Sharing out the kinetic energy in H₇⁶⁺ as a piece of the diamond lattice

Nuclei 1–7, each of charge 1, are fixed at (0,4,1), (1,1,2), (1,3,0), (2,0,3), (2,2,1), (3,3,2) and (4,2,3), in units of 1.5/√3. An electron in ℝ³, at distances r₁, …, r₇ from them, has H = −½Δ − 1/r₁ − … − 1/r₇ in atomic units. How well do fragments of fewer than 7 nuclei bound its ground energy E from below?

Bounds are rounded outwards (lower ones down, upper ones up). Gaps, and the percentages of them closed, come from the printed bounds.

The point group Cs makes the sites within {2,6} and {4,7} equivalent. The distances are
site | to 1 | to 2 | to 3 | to 4 | to 5 | to 6 | to 7
1 | 0 | 2.87 | 1.5 | 4.24 | 2.45 | 2.87 | 4.24
2 | 2.87 | 0 | 2.45 | 1.5 | 1.5 | 2.45 | 2.87
3 | 1.5 | 2.45 | 0 | 3.77 | 1.5 | 2.45 | 3.77
4 | 4.24 | 1.5 | 3.77 | 0 | 2.45 | 2.87 | 2.45
5 | 2.45 | 1.5 | 1.5 | 2.45 | 0 | 1.5 | 2.45

If H is an average of Hamiltonians with charges on fewer sites, E is at least the average of their ground energies, since H's ground state is a trial state for each of these fragments. If each fragment's weight is shared among its images under Cs, it's enough to match the total charges 1 on {1}, 2 on {2,6}, 1 on {3}, 2 on {4,7} and 1 on {5}. Single atoms do best with charge 7 each and the weights 1/7, 2/7, 1/7, 2/7 and 1/7, which gives E ≥ −24.5. For more sites, a search with linear programs picks weights, and charges in steps of 0.5. Beyond pairs it skips some sets of sites, favouring the most spread out. Pairs are certified in spheroidal coordinates, larger fragments by Birman–Schwinger.

With nearest-neighbour pairs:
−½Δ − 4/r₁ − 3/r₃ (sites 1.5 apart) ≥ −10.03, weight 1/4
−½Δ − 3/r₂ − 4/r₄ (sites 1.5 apart) ≥ −10.03, weight 1/2
−½Δ − 3/r₂ − 4/r₅ (sites 1.5 apart) ≥ −10.03, weight 1/6
−½Δ − 3/r₃ − 4/r₅ (sites 1.5 apart) ≥ −10.03, weight 1/12
The charges add up: (1/4)(4) = 1 on {1}; (1/2)(3) + (1/6)(3) = 2 on {2,6}; (1/4)(3) + (1/12)(3) = 1 on {3}; (1/2)(4) = 2 on {4,7}; (1/6)(4) + (1/12)(4) = 1 on {5}. So E ≥ −(1/4)(10.03) − (1/2)(10.03) − (1/6)(10.03) − (1/12)(10.03) ≥ −10.03.

With all pairs:
−½Δ − 3.5/r₁ − 3.5/r₄ (sites 4.24 apart) ≥ −6.96, weight 1/7
−½Δ − 3.5/r₁ − 3.5/r₅ (sites 2.45 apart) ≥ −7.58, weight 1/7
−½Δ − 3.5/r₂ − 3.5/r₆ (sites 2.45 apart) ≥ −7.58, weight 2/7
−½Δ − 3.5/r₃ − 3.5/r₄ (sites 3.77 apart) ≥ −7.06, weight 2/7
−½Δ − 3.5/r₄ − 3.5/r₅ (sites 2.45 apart) ≥ −7.58, weight 1/7
The charges add up: (1/7)(3.5) + (1/7)(3.5) = 1 on {1}; (2/7)(7) = 2 on {2,6}; (2/7)(3.5) = 1 on {3}; (1/7)(3.5) + (2/7)(3.5) + (1/7)(3.5) = 2 on {4,7}; (1/7)(3.5) + (1/7)(3.5) = 1 on {5}. So E ≥ −(1/7)(6.96) − (1/7)(7.58) − (2/7)(7.58) − (2/7)(7.06) − (1/7)(7.58) ≥ −7.35.

With triples:
−½Δ − 2/r₁ − 2/r₂ − 2/r₇ (sites 2.87, 4.24, 2.87 apart) ≥ −3.44, weight 1/6
−½Δ − 2.5/r₁ − 2.5/r₄ − 2.5/r₅ (sites 4.24, 2.45, 2.45 apart) ≥ −5.21, weight 4/15
−½Δ − 2.5/r₂ − 2.5/r₃ − 2.5/r₆ (sites 2.45, 2.45, 2.45 apart) ≥ −5.35, weight 4/15
−½Δ − 2/r₂ − 2/r₃ − 2/r₇ (sites 2.45, 2.87, 3.77 apart) ≥ −3.60, weight 1/6
−½Δ − 2.5/r₄ − 2.5/r₅ − 2.5/r₇ (sites 2.45, 2.45, 2.45 apart) ≥ −5.35, weight 2/15
The charges add up: (1/6)(2) + (4/15)(2.5) = 1 on {1}; (1/6)(2) + (4/15)(5) + (1/6)(2) = 2 on {2,6}; (4/15)(2.5) + (1/6)(2) = 1 on {3}; (1/6)(2) + (4/15)(2.5) + (1/6)(2) + (2/15)(5) = 2 on {4,7}; (4/15)(2.5) + (2/15)(2.5) = 1 on {5}. So E ≥ −(1/6)(3.44) − (4/15)(5.21) − (4/15)(5.35) − (1/6)(3.60) − (2/15)(5.35) ≥ −4.71.

With quadruples:
−½Δ − 0.5/r₁ − 2/r₂ − 2/r₃ − 2/r₆ (sites 2.87, 1.5, 2.87, 2.45, 2.45, 2.45 apart) ≥ −4.14, weight 2/127
−½Δ − 1.5/r₁ − 2/r₂ − 1.5/r₃ − 2/r₆ ≥ −4.21, weight 4/127
−½Δ − 2/r₁ − 1.5/r₂ − 1.5/r₅ − 2/r₇ (sites 2.87, 2.45, 4.24, 1.5, 2.87, 2.45 apart) ≥ −3.98, weight 60/127
−½Δ − 1.5/r₂ − 2/r₃ − 1.5/r₄ − 2/r₆ (sites 2.45, 1.5, 2.45, 3.77, 2.45, 2.87 apart) ≥ −4.15, weight 40/127
−½Δ − 1.5/r₃ − 1.5/r₄ − 1.5/r₅ − 1.5/r₇ (sites 3.77, 1.5, 3.77, 2.45, 2.45, 2.45 apart) ≥ −3.44, weight 10/127
−½Δ − 2/r₃ − 2/r₄ − 2/r₅ − 2/r₇ ≥ −5.10, weight 11/127
The charges add up: (2/127)(0.5) + (4/127)(1.5) + (60/127)(2) = 1 on {1}; (2/127)(4) + (4/127)(4) + (60/127)(1.5) + (40/127)(3.5) = 2 on {2,6}; (2/127)(2) + (4/127)(1.5) + (40/127)(2) + (10/127)(1.5) + (11/127)(2) = 1 on {3}; (60/127)(2) + (40/127)(1.5) + (10/127)(3) + (11/127)(4) = 2 on {4,7}; (60/127)(1.5) + (10/127)(1.5) + (11/127)(2) = 1 on {5}. So E ≥ −(2/127)(4.14) − (4/127)(4.21) − (60/127)(3.98) − (40/127)(4.15) − (10/127)(3.44) − (11/127)(5.10) ≥ −4.10.

All 7 nuclei together, with 9 Sturmian shells each, give −3.764 ≤ E ≤ −3.749 in 1.2 s. Gaps are measured from −3.749.
fragments | site sets tried | lower | gap/(−E) | previous gap closed | added time
atoms | 5 | −24.5 | 554% | – | –
nearest-neighbour pairs | 4 | −10.03 | 168% | 70% | 0.4 s
all pairs | 13 | −7.35 | 96% | 43% | 0.4 s
triples | 11 | −4.71 | 26% | 73% | 8.7 s
quadruples | 10 | −4.10 | 9.4% | 63% | 21 s

By weight, the chosen pairs are 3.08 apart, against 2.55 over all 21 pairs. Searching again without one pair and its equivalents takes −7.35 to −7.42 for {2,6}, −7.41 for {3,4}, −7.37 for {1,4}, −7.37 for {1,5} and −7.37 for {4,5}. The pair bound lets each fragment choose its own state, with these uncertified moments:
state | ⟨−½Δ⟩ | ⟨1/r⟩ at 1 | ⟨1/r⟩ at 2,6 | ⟨1/r⟩ at 3 | ⟨1/r⟩ at 4,7 | ⟨1/r⟩ at 5
{1,4}, charges 3.5, 3.5 | 6.12 | 1.87 | – | – | 1.87 | –
{1,5}, charges 3.5, 3.5 | 6.01 | 1.94 | – | – | – | 1.94
{2,6}, charges 3.5, 3.5 | 6.01 | – | 1.94 | – | – | –
{3,4}, charges 3.5, 3.5 | 6.12 | – | – | 1.88 | 1.88 | –
{4,5}, charges 3.5, 3.5 | 6.01 | – | – | – | 1.94 | 1.94
all 7 | 0.81 | 0.431 | 0.743 | 0.625 | 0.460 | 1.11
On average they pay 6.06 of kinetic energy for 13.4 of attraction, where the real state pays 0.81 for 4.6.

The nuclei repel by at least 9.251, so the −7.35 from all pairs, unlike the atoms' bound, puts this geometry above −0.5, the energy of hydrogen and 6 distant bare nuclei.